Ground-state bootstrap of coupled anharmonic modes

On the whole of ℝ³, with ħ = 1, H = ½(p_x² + p_y² + p_z²) + V and
  V = 0.5x² + 0.1x⁴ + 0.5y⁴ + z² + 0.5z⁴ − 0.1x²y + y²z.
Bound the ground energy E₀ on both sides.

Bounds, including derived ones, are rounded outwards (lower ones down, upper ones up). Widths, growth factors and percentages come from the printed numbers.

The ground state is invariant under x → −x. The partial derivatives of V are
  V_x = 0.4x³ − 0.2xy + x
  V_y = 2y³ − 0.1x² + 2yz
  V_z = 2z³ + y² + 2z
Stationarity, ⟨[H, O]⟩ = 0, gives
  O = xp_x: ⟨p_x²⟩ = 0.4⟨x⁴⟩ − 0.2⟨x²y⟩ + ⟨x²⟩
  O = yp_y: ⟨p_y²⟩ = 2⟨y⁴⟩ − 0.1⟨x²y⟩ + 2⟨y²z⟩
  O = zp_z: ⟨p_z²⟩ = 2⟨z⁴⟩ + ⟨y²z⟩ + 2⟨z²⟩
  O = p_y: 2⟨y³⟩ − 0.1⟨x²⟩ + 2⟨yz⟩ = 0
  O = p_z: 2⟨z³⟩ + ⟨y²⟩ + 2⟨z⟩ = 0
So E₀ = ⟨ε⟩, with ε = 0.3x⁴ + 1.5y⁴ + 1.5z⁴ − 0.25x²y + 2.5y²z + x² + 2z².

Every state has ⟨O†O⟩ ≥ 0, and the ground state also has ⟨O†[H, O]⟩ ≥ 0, as O cannot lower its energy. For O = ∂_x + W, with a polynomial W, these are ⟨P⟩ ≥ 0 and ⟨N⟩ ≥ 0, where
  P = xV_x + W² − W_x, N = ½V_xx − 2WV_x + 0.5|∇W|², and likewise in the other variables.

From below:
  O = ∂_x + 1.1x: P₁ = 0.4x⁴ − 0.2x²y + 2.21x² − 1.1
  O = ∂_y + 0.9y − 0.1x²: P₂ = 0.01x⁴ + 2y⁴ − 0.28x²y + 2y²z + 0.81y² − 0.9
  O = ∂_z + 1.6z + 0.6y² − 0.2z²: P₃ = 0.36y⁴ − 0.24y²z² + 2.04z⁴ + 2.92y²z − 0.64z³ + 4.56z² + 0.4z − 1.6
  ε − 0.5P₁ − 0.5P₂ − 0.5P₃ = 0.095x⁴ + 0.32y⁴ + 0.12y²z² + 0.48z⁴ − 0.01x²y + 0.04y²z + 0.32z³ − 0.105x² − 0.405y² − 0.28z² − 0.2z + 1.8
This equals 1.56 + vᵀGv, where the positive pivots of G's Gaussian elimination show that it is a sum of squares:
  v = (z², y², x², z, y, 1), G = [0.48, 0.06, 0, 0.16, 0, −0.204; 0.06, 0.32, 0, 0.02, 0, −0.205; 0, 0, 0.095, 0, −0.005, −0.0525; 0.16, 0.02, 0, 0.128, 0, −0.1; 0, 0, −0.005, 0, 0.005, 0; −0.204, −0.205, −0.0525, −0.1, 0, 0.24], pivots ≈ 0.48, 0.31, 0.095, 0.075, 0.0047, 0.0059
Hence E₀ ≥ 1.56.

From above:
  O = ∂_x + 1.3x: N₄ = −1.04x⁴ + 0.52x²y − 2x² − 0.1y + 1.345
  O = ∂_y + 2.3y: N₅ = −9.2y⁴ + 0.46x²y − 9.2y²z + 3y² + z + 2.645
  O = ∂_z + 2.3z: N₆ = −9.2z⁴ − 4.6y²z − 6.2z² + 3.645
  −ε − 0.43N₄ − 0.21N₅ − 0.23N₆ − 0.01V_y − 0.05V_z = 0.1472x⁴ + 0.432y⁴ + 0.616z⁴ − 0.0702x²y − 0.02y³ + 0.49y²z − 0.1z³ − 0.139x² − 0.68y² − 0.02yz − 0.574z² + 0.043y − 0.31z − 1.97215
This equals −2.53 + vᵀGv:
  v = (z², y², x², z, y, 1), G = [0.616, 0, 0, −0.05, 0, −0.367; 0, 0.432, 0, 0.245, −0.01, −0.346; 0, 0, 0.1472, 0, −0.0351, −0.0695; −0.05, 0.245, 0, 0.16, −0.01, −0.155; 0, −0.01, −0.0351, −0.01, 0.012, 0.0215; −0.367, −0.346, −0.0695, −0.155, 0.0215, 0.55785], pivots ≈ 0.62, 0.43, 0.15, 0.017, 0.0023, 0.022
Hence E₀ ≤ 2.53.

Give weight 1 to x, y and z and weight 2 to each momentum. Both conditions, for all O up to a total weight, and stationarity, for products of two such O, form a semidefinite program in the moments. Its least and greatest ⟨H⟩ bound E₀, and its duals are checked exactly. The width between the bounds is relative to the zero-point energy, E₀ − min V ≈ 1.89.

constraints | free moments | lower | upper | width | seconds
⟨V⟩ with position moments only | 21 | −0.0001 | none | — | 0.03
weight 2, without ⟨O†[H, O]⟩ ≥ 0 | 18 | 1.62 | none | — | 0.05
weight 2 (13 operators) | 28 | 1.62 | 2.41 | 0.42 | 0.06
weight 3 (32 operators) | 78 | 1.8916 | 1.923 | 0.017 | 0.5
weight 4 (71 operators) | 149 | 1.894712 | 1.89515 | 2.3×10⁻⁴ | 5
weight 5 (140 operators) | 297 | 1.89472975 | 1.89473062 | 4.6×10⁻⁷ | 60

Trial states give E₀ ≤ 1.909 (Hartree product) and E₀ ≤ 1.89472978 (24 oscillator states a variable). The bootstrap's upper bound passes the first at weight 4.

With constraints left out at weight 3, each bound's distance from the opposite end of the best interval, [1.89472975, 1.89472978], grows by the factor in brackets:

restriction | lower | upper
momenta appear in no product | 1.8848 (×3.2) | 2.34 (×16)
no O above weight 2 mixes variables | 1.8907 (×1.3) | 1.951 (×2.0)
no O above weight 2 mixes three variables | 1.8916 (×1.0) | 1.923 (×1.0)
⟨O†O⟩ only to weight 2 | 1.62 (×88) | 2.36 (×16)
no O of weight 3 acts on z | 1.812 (×26) | 2.11 (×7.6)

The same constraints bound other means. The further columns are uncertified.

mean of | certified at weight 3 | a loose optimum at weight 2, without ⟨O†[H, O]⟩ ≥ 0 | Hartree product state
y | [0.008, 0.044] | 0.018 | 0.024
z | [−0.117, −0.104] | −0.14 | −0.11
x² | [0.4101, 0.4147] | 0.4602 | 0.41
y² | [0.374, 0.403] | 0.55 | 0.38
z² | [0.2781, 0.2857] | 0.32 | 0.28
x²y² | [0.153, 0.179] | 0.25 | 0.16
yz | [−0.0099, −0.0005] | −0.0074 | −0.0026
x²z² | [0.113, 0.126] | 0.15 | 0.11
x⁴ | [0.488, 0.507] | 0.2118 | 0.49

The loose optimum has ⟨x⁴⟩/⟨x²⟩² = 1.00, as if |x| took a single value, while the true ratio is in [2.83, 3.02]. O = x + 0.04xy − 0.03x³ has zero mean, ⟨O[H, O]⟩ ≤ 0.4674 and ⟨O²⟩ ≥ 0.3813, so E₁ − E₀ ≤ 1.226 (diagonalization gives 1.206). A Gaussian with variances 0.41, 0.36 and 0.26, centred at (0, 0.02, −0.1), gives E₀ ≤ 1.9256, above the best upper bound by 1.6% of the zero-point energy.